Closed-form bounds for a C₁₆H₁₂ hydrocarbon with three hexagons in the Hubbard model

The molecule is C₁₆H₁₂, with the SMILES C=C1C=CC=C2C=CC3=CC=CC(=C)C3=C12. Its 16 carbons, numbered in that order, have one π orbital each, and the 18 bonds are 1–2–…–14, 15–16, 2–16, 6–16, 9–15 and 13–15. The Hamiltonian is H = −t Σ hᵢⱼ + U Σ nᵢ↑nᵢ↓, where hᵢⱼ = Σσ (c†ᵢσ cⱼσ + h.c.) hops along a bond. Here t = 1 and U = 2, so energies are in units of t.

We bracket E₀, the lowest energy of this finite lattice model with 16 π electrons, from the bond graph and its spectrum. Working figures are rounded, while bounds come from interval arithmetic.

Bounds are rounded outwards (lower ones down, upper ones up), and working figures to the nearest. Gaps and percentages come from the printed bounds.

The graph is bipartite, with the eight atoms 1, 3, 5, 7, 9, 11, 13 and 16 on one sublattice and eight on the other, so by Lieb's theorem the ground state has spin 0. Its adjacency matrix A has no zero eigenvalues, and the eigenvalues are ±x, where y = x² solves y⁸ − 18y⁷ + 127y⁶ − 455y⁵ + 893y⁴ − 957y³ + 516y² − 109y + 1 = 0. So x = 2.48749, 2.03159, 1.64368, 1.33850, 1.32866, 0.93029, 0.74255 and 0.09800. Dropping the repulsion gives E₀ ≥ −2Σx ≥ −21.202.

At half filling the repulsion equals Σ(nᵢ − 1)². Shared equally among each atom's bonds, it leaves 18 dimers, whose lowest states are singlets at w/2 − √(w²/4 + 4), with w the mean of 2/degree over the two ends.

degrees | bonds | w | energy ≥
1 and 3 | 2 | 4/3 | −1.4416
2 and 2 | 5 | 1 | −1.5616
2 and 3 | 6 | 5/6 | −1.6263
3 and 3 | 5 | 2/3 | −1.6943

These add up to −28.9205, worse than dropping the repulsion. Give each atom all of its repulsion and half of each hop. Its d neighbours act as one orbital with hopping √d/2, so that star's lowest energy is 0.5 − √(0.25 + d). With two of degree 1, eight of degree 2 and six of degree 3, E₀ ≥ −2×0.6181 − 8×1.0000 − 6×1.3028 = −17.0530.

Langer and Mattis's bound splits H − 8 by spin, into two copies of Tσ + 0.5Σsᵢ(nᵢσ − ½), where Tσ is one spin's hopping and sᵢ = 2nᵢ,−σ − 1 = ±1 is conserved. With s the diagonal matrix of those signs, each is at least −½tr√(A² + 0.25 − 0.5(As + sA)). Changing sign on one sublattice reverses only the last term, so by concavity it can be dropped:
E₀ ≥ 8 − tr√(A² + 0.25) ≈ 8 − 2(2.5372 + 2.0922 + 1.7180 + 1.4288 + 1.4196 + 1.0561 + 0.8952 + 0.5095) = −15.3132, and the certified bound is E₀ ≥ −15.314.

For upper bounds, let the two spins fill the negative levels of −A with opposite staggered potentials ±Δ. At Δ = 0.3, with ω = √(x² + Δ²), each eigenvalue ±x contributes −x²/ω to the hopping energy and Δ/ω to the total staggered moment.

x | eigenvalues | ω | x²/ω | Δ/ω
2.48749 | 2 | 2.5055 | 2.4696 | 0.1197
2.03159 | 2 | 2.0536 | 2.0098 | 0.1461
1.64368 | 2 | 1.6708 | 1.6170 | 0.1796
1.33850 | 2 | 1.3717 | 1.3061 | 0.2187
1.32866 | 2 | 1.3621 | 1.2960 | 0.2202
0.93029 | 2 | 0.9775 | 0.8854 | 0.3069
0.74255 | 2 | 0.8009 | 0.6885 | 0.3746
0.09800 | 2 | 0.3156 | 0.0304 | 0.9506

The hopping energy is −20.6056, and the moment per atom is m = 0.31455. Each atom's double occupancy is (1 − mᵢ²)/4, and uneven moments only lower the total, so this spin-density wave's repulsion is at most 8(1 − m²) ≈ 7.2085, and E₀ ≤ −13.397. A self-consistent unrestricted determinant reaches −13.550, with |n↑ − n↓| = 0.71 (1, 14), 0.33 (3, 12), 0.31 (5, 10), 0.22 (2, 4, 11, 13), 0.21 (7, 8), 0.20 (15, 16) and 0.15 (6, 9) on the atoms in brackets.

The free determinant Φ can also be mixed with Σ(nᵢ↑ − ½)(nᵢ↓ − ½)Φ. Φ's bond orders pᵢⱼ = (sign A)ᵢⱼ are 0.718 (1–2), 0.505 (2–3), 0.430 (2–16), 0.715 (3–4), 0.622 (4–5), 0.607 (5–6), 0.501 (6–7), 0.512 (6–16), 0.778 (7–8) and 0.602 (15–16) up to symmetry. Before rounding, they have Σp⁴ = 2.7098 over all pairs and Σp³ = 4.0257 over bonds. By Wick's theorem the new state has norm² v = (16 + 2×2.7098)/16 = 1.3387, and lies (21.2015 + 2×4.0257)/(4v) = 5.4629 above Φ. This two-state mixture has about −13.2015 + 2.73145 − √(2.73145² + 4v), and gives E₀ ≤ −14.049.

With the two-state mixture, −15.314 ≤ E₀ ≤ −14.049, a gap of 9.0% of that state's binding energy from separate atoms. Redoing the closed-form constructions at other U, with Δ retuned (to 0, the free determinant, for U ≤ 1), gives:

U | E₀ ≥ | ≤ spin-density wave | ≤ two-state mixture | gap to the best of these
0.5 | −19.408 | −19.201 | −19.262 | 0.76%
1 | −17.877 | −17.201 | −17.436 | 2.5%
4 | −11.639 | −8.223 | −7.844 | 42%
8 | −7.562 | −4.390 | 3.880 | 72%
16 | −4.261 | −2.235 | 26.817 | 91%